A one-particle bond with moving nuclei: (t, t, π⁻)

With rounded mass ratios and Coulomb forces alone, (t, t, π⁻) has masses 20, 20 and 1 and charges 1, 1 and −1. In the 3D continuum (ħ = 1),
H = p₁²/40 + p₂²/40 + p₃²/2 + 1/r₁₂ − 1/r₁₃ − 1/r₂₃.
E is the bottom of the spectrum at zero total momentum, with no exchange symmetry imposed.

Final and intermediate bounds are rounded outwards (lower ones down, upper ones up) unless uncertified, with their coefficients and those of P rounded in the safe direction. The gap comes from the printed bounds.

1. Trial states. Any state's mean energy bounds E from above. With R = r₁₂, take ψ² = Rⁿ exp(−r₁₃ − r₂₃ − (b − 1)R). Integrating out particle 3 leaves R the weight (3 + 3R + R²)Rⁿ⁺²e^(−bR), and a factor 1/r₁₃ replaces the bracket by 3 + 3R. Below, the integrals are in units of n!/bⁿ⁺¹. By parts, ψ = e^(−F) has ⟨pᵢ²⟩ = ⟨∇ᵢ²F⟩/2. With ⟨1/r₂₃⟩ = ⟨1/r₁₃⟩, that gives ⟨p₃²⟩ = ⟨1/r₁₃⟩ and ⟨p₁²⟩ = ⟨p₂²⟩ = ⟨2/r₁₃ + 2(b − 1)/R − n/R²⟩/4. The kinetic energy is T = 0.525⟨1/r₁₃⟩ + (2(b − 1)⟨1/R⟩ − n⟨1/R²⟩)/80, and the net attraction is V = 2⟨1/r₁₃⟩ − ⟨1/R⟩. The best dilation gives −V²/(4T). A scan up to n = 24 suggests the last of these:
n = 0, b = 1.1: the norm is 6/1.1² + 18/1.1³ + 24/1.1⁴ ≈ 34.87467, and ⟨1/r₁₃⟩ ≈ (6/1.1² + 18/1.1³)/34.87467 ≈ 0.529965 and ⟨1/R⟩ ≈ (3/1.1 + 6/1.1² + 6/1.1³)/34.87467 ≈ 0.349647.
So T ≤ 0.27911, V ≥ 0.71028 and E ≤ −0.71028²/(4·0.27911) ≤ −0.4518.
n = 2, b = 1.9: the norm is 36/1.9² + 180/1.9³ + 360/1.9⁴ ≈ 63.83929, and ⟨1/r₁₃⟩ ≈ (36/1.9² + 180/1.9³)/63.83929 ≈ 0.567287, ⟨1/R⟩ ≈ (9/1.9 + 36/1.9² + 60/1.9³)/63.83929 ≈ 0.367435 and ⟨1/R²⟩ ≈ (3 + 9/1.9 + 12/1.9²)/63.83929 ≈ 0.173262.
So T ≤ 0.30177, V ≥ 0.76713 and E ≤ −0.76713²/(4·0.30177) ≤ −0.4875.
n = 8, b = 4: the norm is 270/4² + 2970/4³ + 11880/4⁴ ≈ 109.688, and ⟨1/r₁₃⟩ ≈ (270/4² + 2970/4³)/109.688 ≈ 0.57692, ⟨1/R⟩ ≈ (27/4 + 270/4² + 990/4³)/109.688 ≈ 0.35641 and ⟨1/R²⟩ ≈ (3 + 27/4 + 90/4²)/109.688 ≈ 0.14017.
So T ≤ 0.31560, V ≥ 0.79743 and E ≤ −0.79743²/(4·0.31560) ≤ −0.5037.

2. Fixed nuclei, from below. Dropping p₁² and p₂² can only lower E (Brattsev and Epstein). With r₁ and r₂ for r₁₃ and r₂₃, E is at least the least value of ε + 1/R, where ε is the lowest level of h = −∇²/2 − 1/r₁ − 1/r₂ with centres R apart. Put ξ = (r₁ + r₂)/R, η = (r₂ − r₁)/R, x = η² and ψ = (ξ + c)^σ·e^(−pξ)P(x), with σ = 2R/(2p) − 1. Then hψ/ψ + 2p²/R² = (GP/P − f)/(2r₁r₂), where y = 1/(ξ + c),
f = σ[2pc + σ + 1 − 2(p(c² − 1) + cσ)y + (σ − 1)(c² − 1)y²] and GP = (1 − x)(p²P − 2P′ − 4xP″) + 4xP′.
By Barta's inequality, P > 0 and GP ≥ P·max f prove that h is at least −2p²/R². P comes from the power series, and a polynomial is nonnegative on [0, 1] if its coefficients' running sums are.
R = 1.5, p = 1.19: σ = 3/2.38 − 1 ≈ 0.26050, and c = 0.9 gives f ≤ 0.887 − 0.004y + 0.037y² ≤ 0.896 for 0 < y ≤ 1/1.9. P = 1 + 0.26x + 0.02x² has GP − 0.896P = 0.0001 + 0.039126x + 0.042216x² − 0.028322x³ ≥ 0. So R²ε ≥ −2.8322.
R = 3.4, p = 2.25: σ = 6.8/4.5 − 1 ≈ 0.51111, and c = 0.9 gives f ≤ 2.843 − 0.033y + 0.048y² ≤ 2.843 for 0 < y ≤ 1/1.9. P = 1 + 1.1x + 0.33x² has GP − 2.843P = 0.0195 + 0.01895x + 1.763685x² − 1.670625x³ ≥ 0. So R²ε ≥ −10.125.
R = 8.3, p = 4.67: σ = 16.6/9.34 − 1 ≈ 0.77730, and c = 0.9 gives f ≤ 7.916 + 0.292y + 0.033y² ≤ 8.079 for 0 < y ≤ 1/1.9. P = 1 + 6.86x + 9.46x² + 5.65x³ + 1.93x⁴ has GP − 8.079P = 0.0099 + 0.018214x − 0.0242x² + 0.481741x³ + 42.238422x⁴ − 42.091177x⁵ ≥ 0. So R²ε ≥ −43.6178.

3. Between those distances. R²ε is concave, since in units of R the operator R²h is linear in R. So it lies above its chords, and for U = ε + 1/R:
R ≤ 0.73: the united atom gives R²ε ≥ −2R², and U ≥ −0.631.
0.73 to 1.5: R²ε ≥ 0.609 − 2.295R, so U ≥ 0.609/R² − 1.295/R ≥ −0.689, with the minimum at R ≈ 0.941.
1.5 to 3.4: R²ε ≥ 2.926 − 3.839R, so U ≥ 2.926/R² − 2.839/R ≥ −0.689, with the minimum at R ≈ 2.06.
3.4 to 8.3: R²ε ≥ 13.117 − 6.836R, so U ≥ 13.117/R² − 5.836/R ≥ −0.650, with the minimum at R ≈ 4.50.
R ≥ 8.3: ε rises with R (Lieb and Simon), so U ≥ −43.6178/8.3² ≥ −0.634.
So E ≥ −0.689.

Result: −0.689 ≤ E ≤ −0.5037. The gap is 36.8% of the trial state's total binding, 0.5037. The continuum starts with the atom of particles 1 and 3, at −(20/21)·1²/2 = −10/21. So the system is bound by at least 0.0275, which the state with n = 0 fails to prove. The exact fixed-nucleus curve, which guided each R and p, would give −0.603 as the lower bound (uncertified).